Ground-state positivity for the transverse-field Ising model on a square

Each site has a spin ½ with Pauli matrices X, Y, Z, and a string is a product of these. Without a trial state, bound ⟨O⟩ from below in every ground state, for
  (a) H = −Z₁Z₂ − Z₁Z₄ − Z₂Z₃ − Z₃Z₄ − X₁ − X₂ − X₃ − X₄
    O = X₄
  (b) H = 2Z₁Z₂ + 2Z₁Z₄ + 2Z₂Z₃ + 2Z₃Z₄ − 5X₁ − 5X₂ − 5X₃ − 5X₄
    O = X₄

Lower bounds are rounded down. Percentages come from the rounded numbers as printed.

(a) No operator A can lower a ground state's energy E₀, so ⟨A†[H, A]⟩ = ⟨A†(H − E₀)A⟩ ≥ 0. Write Re for the Hermitian part. Squares have nonnegative means in any state. Take
  A₁ = 2Z₄ − iY₄
    [H, A₁] = 2Z₁X₄ + 2Z₃X₄ + 4iY₄ − 2Z₄
    Re(A₁†[H, A₁]) = −8 + 2Z₁Z₄ + 2Z₃Z₄ + 10X₄
  A₂ = 9Y₄ + 4iZ₄ − 4iZ₁X₄ − 4iZ₃X₄
    A₂†A₂ = 129 − 72X₄ − 72Z₁Z₄ − 72Z₃Z₄ + 32Z₁Z₃
Let W = 36Re(A₁†[H, A₁]) + A₂†A₂, and compare it with O term by term:
operator | coefficient in W | in 288·O
X₄ | 36·10 − 72 = 288 | 288
Z₁Z₄ | 36·2 − 72 = 0 | 0
Z₃Z₄ | 36·2 − 72 = 0 | 0
Z₁Z₃ | 32 | 0
1 | 36·(−8) + 129 = −159 | 0
So 288·O = W + 159 − 32Z₁Z₃. As ⟨W⟩ ≥ 0 and no string's mean exceeds 1 in size, ⟨O⟩ ≥ (159 − 32)/288 = 127/288 ≥ 0.4409.

Numerically (uncertified) the mean is 0.653, of which the bound proves 68%.

(b) A commutator with H has mean 0 in any eigenstate. Take
  A₁ = 8Z₄ − 7iY₄ − Z₁
    [H, A₁] = −28Z₁X₄ − 70Z₄ − 28Z₃X₄ − 10iY₁ + 80iY₄
    Re(A₁†[H, A₁]) = −1120 − 126Z₁Z₄ − 196Z₃Z₄ + 10X₁ + 1158X₄ + 28Z₁Z₃X₄ + 70Y₁Y₄
  A₂ = 6X₄ + 7Z₃Z₄ − 2iZ₁Y₄ − 8iZ₃Y₄
    A₂†A₂ = 153 + 24Z₁Z₄ + 96Z₃Z₄ − 28Z₁Z₃X₄ − 112X₄ + 32Z₁Z₃
  i[H, Z₁Y₄]/2 = 2X₄ + 2Z₁Z₃X₄ − 5Y₁Y₄ + 5Z₁Z₄, whose mean is 0
Let W = Re(A₁†[H, A₁]) + 2A₂†A₂ + 14(i[H, Z₁Y₄]/2):
operator | in W | in 962·O
X₄ | 1158 + 2·(−112) + 14·2 = 962 | 962
Z₁Z₄ | −126 + 2·24 + 14·5 = −8 | 0
Z₃Z₄ | −196 + 2·96 = −4 | 0
X₁ | 10 | 0
Z₁Z₃X₄ | 28 + 2·(−28) + 14·2 = 0 | 0
Y₁Y₄ | 70 + 14·(−5) = 0 | 0
Z₁Z₃ | 2·32 = 64 | 0
1 | −1120 + 2·153 = −814 | 0
So 962·O = W + 814 + 8Z₁Z₄ + 4Z₃Z₄ − 10X₁ − 64Z₁Z₃. Thus ⟨O⟩ ≥ (814 − 8 − 4 − 10 − 64)/962 = 28/37 ≥ 0.7567.

Numerically the mean is 0.953, of which the bound proves 79%.